Replacing the long-range repulsion in a C₁₂H₁₂ non-Kekulé diradical with one square by a short-range lower bound

The molecule is C₁₂H₁₂, with the SMILES [CH2]C(=C)C=C([CH2])C1=CC(=C)C1=C. Its 12 carbons, numbered in that order, have one π orbital each, and the 12 bonds are 1–2–3, 4–5–6, 7–8–9–10, 11–12, 2–4, 5–7, 7–11 and 9–11. The Hamiltonian is H = −t Σ hᵢⱼ + U Σ nᵢ↑nᵢ↓ + Σ Vᵢⱼ(nᵢ − 1)(nⱼ − 1), where hᵢⱼ = Σσ (c†ᵢσ cⱼσ + h.c.) hops along a bond. Here t = 2.4 eV and U = 11.13 eV. The geometry is idealized as flat, with bonds of 1.4 Å, regular rings, radial bonds from the rings and 120° angles in the chains; 1–2–4–5, 2–4–5–7 and 4–5–7–11 are trans. The last sum has each pair of atoms once. At r Å apart, Vᵢⱼ is the Mataga–Nishimoto form U/(1 + Ur/14.4) rounded to 0.01 eV, which at the shortest distances gives 5.35 eV at 1.40 Å, 4.40 eV at 1.98 Å and 3.87 eV at 2.425 Å.

E₀ is the lowest energy of this finite Pariser–Parr–Pople model with 12 π electrons. How much of the repulsion can a short-range model keep, while staying below it as an operator?

Bounds are rounded outwards (lower ones down, upper ones up), and the uniform repulsion W is rounded down. Errors come from the printed numbers.

Up to one-body terms the repulsion is ½Σᵢⱼ Vᵢⱼnᵢnⱼ, with Vᵢᵢ = U. Some of its rows are:
atom 1: 11.13, 5.35, 3.87, 3.87, 2.88, 2.62, 2.34, 2.16, 1.82, 1.56, 1.92, 1.72
atom 2: 5.35, 11.13, 5.35, 5.35, 3.87, 3.52, 2.88, 2.49, 2.09, 1.74, 2.29, 2.04
atom 3: 3.87, 5.35, 11.13, 3.87, 3.52, 3.87, 2.62, 2.19, 1.93, 1.62, 2.19, 2.05
atom 4: 3.87, 5.35, 3.87, 11.13, 5.35, 3.87, 3.87, 3.28, 2.59, 2.09, 2.83, 2.38
atom 5: 2.88, 3.87, 3.52, 5.35, 11.13, 5.35, 5.35, 3.71, 3.08, 2.37, 3.71, 3.08
atom 6: 2.62, 3.52, 3.87, 3.87, 5.35, 11.13, 3.87, 2.83, 2.59, 2.09, 3.28, 3.13

Put xᵢ = nᵢ − 1, so that Σxᵢ = 0; all eigenvalues below are on such neutral vectors. If V − W is positive semidefinite on them, dropping ½x·(V − W)x can only lower the energy. This is Onsager's argument, and it leaves the repulsion W and a one-body potential. The simpler model's ground state, tried in the full H, also gives an upper bound. A uniform on-site W can be as large as V's least eigenvalue, 4.481 eV, whose charge pattern is (0.03, −0.12, 0.03, 0.21, −0.40, 0.12, 0.50, −0.32, 0.39, −0.13, −0.47, 0.15). With W = 4.48 eV, the dropped term's mean in H's numerical ground state is spread over V's eigenvectors as follows.

eigenvalue v | ⟨x²⟩ along it | ½(v − 4.48)⟨x²⟩
4.481 | 0.5170 | 0.0003
4.782 | 0.4870 | 0.074
5.024 | 0.4458 | 0.121
5.627 | 0.4091 | 0.235
5.847 | 0.3982 | 0.272
6.674 | 0.2100 | 0.230
7.212 | 0.2129 | 0.291
8.116 | 0.1586 | 0.288
9.196 | 0.1513 | 0.357
10.738 | 0.1045 | 0.327
17.855 | 0.0260 | 0.174

A small semidefinite program then chooses, for each of three ranges, a W that is positive semidefinite on neutral vectors and makes that mean nearly least, and V − W ⪰ 0 is checked exactly after rounding. The longest-ranged W is not shown. The table has each entry where some W isn't 0.

atom or pair | V | W on-site | W up to one bond
1 | 11.13 | 7.17 | 6.82
2 | 11.13 | 3.77 | 6.53
3 | 11.13 | 6.42 | 6.49
4 | 11.13 | 5.30 | 6.28
5 | 11.13 | 4.08 | 5.91
6 | 11.13 | 5.88 | 6.30
7 | 11.13 | 4.32 | 5.42
8 | 11.13 | 5.30 | 6.22
9 | 11.13 | 3.48 | 5.83
10 | 11.13 | 6.61 | 7.03
11 | 11.13 | 3.94 | 6.10
12 | 11.13 | 6.43 | 7.17
1–2 | 5.35 | 0 | 1.21
2–3 | 5.35 | 0 | 1.10
2–4 | 5.35 | 0 | 0.95
4–5 | 5.35 | 0 | 0.79
5–6 | 5.35 | 0 | 0.80
5–7 | 5.35 | 0 | 0.70
7–8 | 5.35 | 0 | 0.53
7–11 | 5.35 | 0 | 0.50
8–9 | 5.35 | 0 | 0.62
9–10 | 5.35 | 0 | 0.94
9–11 | 5.35 | 0 | 0.63
11–12 | 5.35 | 0 | 1.20

Each interacting model's energy is certified by Barta's inequality in Lieb's cone of spin-reflection-positive states, in about 8.3 s. The best determinant found, with Sᶻ = 1, gives −18.108 eV, which is 1.989 eV above the last row's upper bound. Errors are measured from that bound, as shares of this correlation energy.

W | largest eigenvalue of V − W | dropped term's mean in H's state | Σ⟨nᵢ↑nᵢ↓⟩ in the simpler model | E₀ ≥ | E₀ ≤ | lower bound's error
none (Hartree) | 17.86 | 9.359 | degenerate | −33.071 | – | 652%
uniform on-site | 13.38 | 2.369 | 1.86 | −22.794 | −19.705 | 136%
on-site | 12.80 | 1.629 | 1.73 | −21.913 | −19.876 | 91%
up to one bond | 9.79 | 0.789 | 1.66 | −20.938 | −20.039 | 42%
up to two bonds | 5.85 | 0.388 | 1.61 | −20.500 | −20.080 | 20%
all of V | 0.00 | 0.000 | 1.56 | −20.098 | −20.097 | –

Cutting V off in the fluctuations x, while keeping the one-body potential, isn't safe. Taking U alone or U and the bonds' Vᵢⱼ as W leaves least eigenvalues of −6.65 and −8.55 eV in V − W, and gives energies of about −13.910 and −20.191 eV, the first of which is above E₀.